Size consistency of a 2-RDM bound: two N–H σ bonds of the guanidinium ion with the three bonds at N4 each 8° out of plane, far from 6 electrons in 4 orbitals of the singlet [CH]ONC with its O–N bond stretched to 2.05 Å

A. The guanidinium ion (CH₆N₃⁺, SMILES NC(N)=[NH2+], with its heavy atoms numbered from the left), with the three bonds at N4 each 8° out of plane. Bond lengths in Å: N4–H9, N4–H10 1.01. We keep 4 electrons in 4 delocalized RHF/6-31G orbitals, named by their main parts, and freeze the other 28. Filled in the mean field: 1 = σ(N4–H9) + σ(N4–H10), 2 = σ(N4–H9) − σ(N4–H10). Empty: 3 = σ*(N4–H9) + σ*(N4–H10), 4 = σ*(N4–H9) − σ*(N4–H10).

B. The singlet C₂H₅NO (SMILES [CH]ONC, with its heavy atoms numbered from the left), with its O–N bond stretched from 1.53 to 2.05 Å. Bond lengths in Å: C1–O 1.21. We keep 6 electrons in 4 localized RHF/6-31G orbitals, and freeze the other 26. Filled in the mean field: 5 = sp(N), 6 = sp(C1), 7 = σ(O–N). Empty: 8 = σ*(C1–O–N).

H = Σ h_pq E_pq + ½ Σ (pq|rs)(E_pq E_rs − δ_qr E_ps), where E_pq = a_p†a_q + b_p†b_q, and a and b annihilate up and down electrons. Our bounds are for this finite model, defined by these rounded integrals, with h_pq = h_qp, (pq|rs) = (qp|rs) = (rs|pq) and all others zero. All energies are in millihartree.
h11 = −2983, h22 = −2592, h33 = −1717, h44 = −1663, h55 = −2423, h66 = −1971, h77 = −2403, h88 = −2105, h13 = −326, h24 = −242, h56 = −36, h57 = −88, h58 = 76, h67 = 39, h68 = 167, h78 = 49
(11|11) = 700, (11|22) = 605, (11|33) = 589, (11|44) = 569, (22|22) = 606, (22|33) = 531, (22|44) = 573, (33|33) = 546, (33|44) = 527, (44|44) = 576, (55|55) = 771, (55|66) = 204, (55|77) = 367, (55|88) = 466, (66|66) = 560, (66|77) = 291, (66|88) = 314, (77|77) = 575, (77|88) = 479, (88|88) = 499
(12|12) = 141, (13|13) = 124, (14|14) = 51, (23|23) = 68, (24|24) = 136, (34|34) = 130, (56|56) = 7, (57|57) = 19, (58|58) = 40, (67|67) = 28, (68|68) = 88, (78|78) = 161
(11|13) = 133, (11|24) = 70, (22|13) = 73, (22|24) = 84, (33|13) = 71, (33|24) = 20, (44|13) = 56, (44|24) = 70, (55|57) = 6, (55|58) = −6, (55|67) = 65, (55|68) = −118, (55|78) = −135, (66|56) = 6, (66|57) = 4, (66|58) = −8, (66|67) = −41, (66|68) = 121, (66|78) = 30, (77|56) = 12, (77|57) = 16, (77|58) = −28, (77|67) = −24, (77|68) = −64, (77|78) = 106, (88|56) = 7, (88|57) = 10, (88|58) = −18, (88|67) = 12, (88|68) = −68, (88|78) = −6
(12|14) = −18, (12|23) = −48, (12|34) = 116, (13|24) = 94, (14|23) = 53, (14|34) = −44, (23|34) = −70, (56|57) = 11, (56|58) = −16, (56|67) = −1, (56|78) = 3, (57|58) = −26, (57|67) = 2, (57|68) = −3, (57|78) = −3, (58|68) = 4, (58|78) = −4, (67|68) = −29, (67|78) = −58, (68|78) = 31

A and B are so far apart that they don't interact, but we treat them as one system, with one electron removed, so N = 9. Does the error of a lower bound add over the two, and how cheaply can we bound the energy E of the lowest doublet to within 0.7, using no density matrix that covers a whole molecule? The variational 2-RDM (two-electron reduced density matrix) lower bound, or bootstrap, is a semidefinite program. Its unknowns are the one- and two-body moments (expectation values), and it minimizes ⟨H⟩ under conditions that the true state meets. The moments that it finds, the minimizer, need not be those of any state. They can be taken real, and averaged over spin rotations, the changes of orbitals' signs that leave H unchanged and a common phase of A's orbitals. For an open shell, averaging over rotations makes the program smaller but the bound weaker. We start with the sum rules ⟨N⟩ = 9, ⟨E_pq N⟩ = 9⟨E_pq⟩ and ⟨S²⟩ = ¾, and with ⟨O†O⟩ ≥ 0 for every O that removes two electrons (the P condition), adds two (Q) or moves one (G). At each step we try further conditions, going on to larger ones, up to a limit, if none gains much. We shortlist them by their results, and from that list keep the cheapest that meets the target, or else the cheapest that gains at least nine tenths as much as the best.

For orbital 1, say, α1 = a1†a1, β1 = b1†b1, α1′ = 1 − α1, n1 = E11, m1 = 2 − n1, q1 = n1 − 1, S1 is its spin, and z1, s1 and d1 project on zero, single and double occupation. A configuration lists the number of electrons in each orbital. The upper bound comes from a trial state, here the lowest doublet eigenvector, at −15757.26. Its main configurations, with their weights rounded down, are 22002120 35.8%, 22001220 29.7%, 22002210 18.2%, 22001121 6.3%, 22001211 2.6%, 22002111 2.3%. Numbers are computed in floating point unless they are called proved. Proved bounds are rounded outwards. Unproved energies and gains can be off by 1 in their last digit, as we round them so that they add up. Working uses the printed numbers, an expectation value given without working uses the unrounded moments, and a 0 may be a small number rounded.

The best way to share the electrons is A with 4 electrons and spin 0, at −7739.31, and B with 5 electrons and spin ½, at −8017.95. On each alone, P, Q and G leave gaps of 0.80 and 7.74, which add up to 8.54. H has no terms that link A and B, so equally good minimizers can differ in the moments that do, and a difference or violation there may cost no energy.

Step 1. P, Q and G give −15768.48, which leaves a gap of 11.22. We show a few of the moments, rounded, in units of 10⁻⁴. We mostly pick ones that differ a lot from the trial state's, or that a test below depends on.
moment | meaning | trial state | minimizer
d8 | σ*(C1–O–N) of B doubly occupied | 259 | 487
n8 | electrons in σ*(C1–O–N) of B | 1739 | 1677
q5 | excess electrons in sp(N) of B | 5838 | 6492
s5 | sp(N) of B singly occupied | 4074 | 3390
m7n8 | holes in σ(O–N) of B times electrons in σ*(C1–O–N) of B | 1124 | 1702
E67 | an electron from σ(O–N) of B to sp(C1) of B | −2827 | −2862
E87² | a pair from σ(O–N) of B to σ*(C1–O–N) of B | −1848 | −2713
Against the trial state, the minimizer changes the terms of H that move no electrons by +4.0. Among the others, it saves most on moving a pair from σ(O–N) of B to σ*(C1–O–N) of B (−13.9).

From the trial state to the minimizer, A's mean number of electrons goes 4.0000 → 3.9983, its variance 0.0000 → 0.0029 and its squared spin 0.0000 → 0.0016. A's energy changes by +0.73, and B's by −11.95.

At each step we separately build a bound on each molecule's own energy, and may reserve a numbered test for one of them, even if other kinds of test promise more. To find the other numbered tests, we scan thousands of simple inequalities at the minimizer, and pick a few that it breaks, favouring short ones with a large estimated gain. For contrast, we sometimes add one that it meets.

(1) An odd number of electrons in sp(C1) of B, σ(O–N) of B and σ*(C1–O–N) of B leaves a net spin. With Y = q6 − m7 + n8 and T = S6 + S7 + S8, Y + 2Tz is odd, so its square is at least 1, and averaging over rotations gives 3Y² + 4T² ≥ 3.
⟨Y²⟩ = ⟨1 + m7 + n8 − s6 + 2 z7 + 2 d8 − 2 q6m7 + 2 q6n8 − 2 m7n8⟩ = 10000 + 2868 + 1677 − 4969 + 2(313) + 2(487) − 2(2255) + 2(145) − 2(1702) = 3552
⟨T²⟩ = ⟨¾ s6 + ¾ s7 + ¾ s8 + 2 S6·S7 + 2 S6·S8 + 2 S7·S8⟩ = ¾(4969) + ¾(2243) + ¾(703) + 2(−155) + 2(−481) + 2(−148) ≈ 4368
⟨3Y² + 4T² − 3⟩ = 3(3552) + 4(4368) − 30000 = −1872, which is impossible. The trial state gives 890.

Erdahl's T2 condition is ⟨O†O + OO†⟩ ≥ 0 for any sum O of products of a creator followed by two annihilators. The three-body terms cancel.
(2) This tests the amplitude for moving an electron from σ(O–N) of B to σ*(C1–O–N) of B with the T2 operators u = b8†a6a8, v = b6†a7a8 and w = b8†a6a7, writing (u,v) for ⟨u†v + vu†⟩.
(u,u) = ⟨α6α8β8′ + α6′α8′β8⟩ = ⟨½ n8 − d8 + ⅔ S6·S8⟩ = 31
(v,v) = ⟨β6′α7α8 + β6α7′α8′⟩ = ⟨¼ m7 + ¼ n8 + ¼ q6m7 − ¼ q6n8 − ¼ m7n8 + ⅓ S6·S7 + ⅓ S6·S8 + ⅓ S7·S8⟩ = 977
(w,w) = ⟨α6α7β8′ + α6′α7′β8⟩ = ⟨½ + ½ q6 − ¼ m7 − ¼ n8 − ¼ q6m7 − ¼ q6n8 + ¼ m7n8 + ⅓ S6·S7 + ⅓ S6·S8 + ⅓ S7·S8⟩ = 5786
(u,v) = ⟨−a7†b8†b6a6⟩ = ⟨−½ E76E86⟩ = 271
(u,w) = ⟨a8†a7α6 − a8†a7β8⟩ = ⟨⅙ E87 − ½ E87n8 + ⅙ E87q6 − ⅙ E67E86⟩ = −929
(v,w) = ⟨a8†b8†b6a6⟩ = ⟨½ E86²⟩ = −668
For O = 7u − v + w, (O,O) = 49(31) + 977 + 5786 − 14(271) + 14(−929) − 2(−668) = −7182, which is impossible. The trial state gives 3408.

(3) Let F be the part of H on molecule B.
Diagonalizing it for each number of electrons and spin that can occur there, and rounding down to eighths, shows that F is at least: (0, 0) 0, (1, ½) −2523.75, (2, 0) −4576.625, (2, 1) −4549.875, (3, ½) −6091.375, (3, 3/2) −6013.5, (4, 0) −7298.25, (4, 1) −7288.125, (4, 2) −7124, (5, ½) −8018, (5, 3/2) −7857.875, (6, 0) −8395.625, (6, 1) −8249.25, (7, ½) −8234.625, (8, 0) −7601.
With X = n5 + n6 + n7 + n8 − 5, it follows that F ≥ L = −8018 − 378 X. This is a subsystem constraint.
As plain numbers, the minimizer has ⟨F⟩ = −8029.9 and ⟨X⟩ = 0.0017, so ⟨F − L⟩ = −8029.9 + 8018 + 378(0.0017) ≈ −11.26, which is impossible. The trial state gives 0.05.

T1 is like T2, but for products of three annihilators. Braces limit O to some orbitals. Three sets in braces give the orbitals for each of O's three factors. Doublet or quartet limits O to that spin. We can ask that a few orbitals have a positive reduced density matrix, with only the electron numbers and spins that the other orbitals can complete. Its higher moments are new unknowns, shared with any other condition on those orbitals. The Brillouin conditions are ⟨[H, E_pq]⟩ = 0, which holds in any eigenstate.
A condition's cost is its number of Lagrange multipliers: one for an equation or inequality, and r(r + 1)/2 for each spin block with r rows, which makes 6304 for P, Q and G. Its least eigenvalue is that of its matrix at the current minimizer, in the moments' units, with a row for each distinct product of operators. Its gain is the rise in the bound when we add it and solve again. A density matrix has a row for each allowed state. Higher moments are chosen to make the least eigenvalue as large as possible, even where kept conditions share them.
We usually include T1 or T2 on one whole molecule, drawn at random. To search for good orbitals for another condition, we estimate the gains of many choices, solve with up to three of the most promising, and list the best. Other candidates may just take the orbitals of a numbered test. In all we solve with 12 conditions, and list 9.
condition | cost | least eigenvalue | gain
(3) alone | 1 | – | 10.23
Brillouin conditions | 28 | – | 0.00
doublet T1 on {6,7,8} | 36 | −156 | 4.66
(1) for every choice of orbitals | 56 | – | 1.20
density matrix of {6,7,8} | 105 | −14 | 7.11
T1 on {1,2,3,4} | 220 | −21 | 0.73
density matrices of {5,6,8}, {5,7,8} and {6,7,8} | 315 | −21 | 8.39
quartet T2 on {5,6,7,8}†{4,6,7,8}{5,6,7,8} | 820 | −189 | 3.18
T1 on {2,4,6,7,8} | 875 | −156 | 5.24
Nothing comes from the Brillouin conditions, since P, Q and G are the same in any orbitals, so that no rotation of the minimizer can lower its energy. We keep (3) alone, and the gap falls to 0.99.

Step 2.
moment | meaning | trial state | minimizer
d3 | orbital 3 doubly occupied | 46 | 57
d8 | σ*(C1–O–N) of B doubly occupied | 259 | 746
n8 | electrons in σ*(C1–O–N) of B | 1739 | 2431
m1n3 | holes in orbital 1 times electrons in orbital 3 | 187 | 217
E87² | a pair from σ(O–N) of B to σ*(C1–O–N) of B | −1848 | −3105

A's mean number of electrons goes 4.0000 → 4.0000, its variance 0.0000 → 0.0002 and its squared spin 0.0000 → 0.0001. A's energy changes by −0.93, and B's by −0.06.

(4) Let T = S3 + S4 + S6, the spin of orbitals 3, 4 and 6, and X = s6 − s3 − s4. If just 6 is singly occupied, X = 1 and a spin is left over, so T² ≥ ¾. Otherwise X ≤ 0. So T² ≥ ¾X.
⟨T² − ¾X⟩ = ⟨(3/2) s3 + (3/2) s4 + 2 S3·S4 + 2 S3·S6 + 2 S4·S6⟩ = (3/2)(34) + (3/2)(47) + 2(−29) + 2(−2) + 2(2) = 63.5, so it holds. The trial state gives 107.

(5) An odd number of electrons in orbitals 1, 2 and 3 leaves a net spin. With Y = m1 + m2 − n3 − 1 and T = S1 + S2 + S3, Y + 2Tz is odd, so 3Y² + 4T² ≥ 3.
⟨Y²⟩ = ⟨1 − m1 − m2 + 3 n3 + 2 z1 + 2 z2 + 2 d3 + 2 m1m2 − 2 m1n3 − 2 m2n3⟩ = 10000 − 145 − 196 + 3(149) + 2(45) + 2(75) + 2(57) + 2(75) − 2(217) − 2(135) = 9906
⟨T²⟩ = ⟨¾ s1 + ¾ s2 + ¾ s3 + 2 S1·S2 + 2 S1·S3 + 2 S2·S3⟩ = ¾(55) + ¾(46) + ¾(34) + 2(−37) + 2(−13) + 2(11) = 23.25
⟨3Y² + 4T² − 3⟩ = 3(9906) + 4(23.25) − 30000 = −189, which is impossible. The trial state gives 0.

(6) The spin of orbital 3 can't pair fully with orbitals 1 and 4 at once. They have spin j ≤ 1, and its product with a spin ½ is at least −(j + 1)/2. So S3·(S1 + S4) ≥ −s3.
⟨s3 + S1·S3 + S3·S4⟩ = 34 + (−13) + (−29) = −8, which is impossible. The trial state gives 3.7.

A triangle inequality says that the probabilities of an occupation pattern on three spin orbitals and of its opposite have a nonnegative sum.
We solve with 14 conditions, and list 11.
condition | cost | least eigenvalue | gain
(5) alone | 1 | – | 0.11
density matrix of {1,3,4} | 105 | −0.58 | 0.36
(6) for every choice of orbitals | 168 | – | 0.02
quartet T2 on {2,3,4}†{1,3,4}{2,3,4} | 171 | −11 | 0.77
T1 on {2,4}{1,2,3}{1,3,4} | 181 | −13 | 0.88
doublet T1 on {1,2,3,4} | 210 | −13 | 0.90
T1 on {1,2,3,4} | 220 | −13 | 0.90
quartet T2 on {1,2,3,4} | 300 | −12 | 0.80
density matrices of {5,6,8}, {5,7,8} and {6,7,8} | 315 | −25 | 0.00
T1 on {1,2,3,4,7} | 875 | −13 | 0.90
all triangle inequalities | 1120 | −22 | 0.12
The last addition has raised the gain of T1 on {1,2,3,4} from 0.73 to 0.90. We keep the density matrix of {1,3,4}, and the gap falls to 0.63.

In place of our additions, the density matrices of {1,2,3,4} and {5,6,7,8} would treat each molecule exactly, cost 1888 and leave 0.00. Since H conserves A's number of electrons, we could also fix it with further sum rules, and take the least of the bounds for all possible numbers. For those nearest the trial state's, P, Q and G alone then give −15219.66 for 3, −15766.68 for 4 and −14716.38 for 5.

T2′ extends T2 by letting each of its two squares add its own single annihilators, on any of the same orbitals, to O.
Our two additions cost 106, and meet the target. Leaving out each addition in turn would lose 10.12 and 0.36. For comparison, P, Q and G would leave 2.00 with all of T1 at a cost of 15792, or 0.24 with all of T2′ at a cost of 164856.

For the member of the multiplet with Sz = S, which S₊ annihilates, instead of the average over rotations, P, Q and G alone would cost 18200 and leave an energy gap of 4.18.

For the conditions that we kept, the Lagrange multipliers write H as a constant plus terms with nonnegative expectation values (a sum-of-squares certificate, too long to print). Rounding them and the trial state, checking in exact arithmetic and rounding the result outwards proves −15757.90 ≤ E ≤ −15757.25.
Evaluating the certificate in the trial state shows where the remaining gap is, rounded so as to add up: 0.04 in P, 0.14 in Q, 0.38 in G, 0.05 in (3) and 0.02 in the density matrix of {1,3,4}.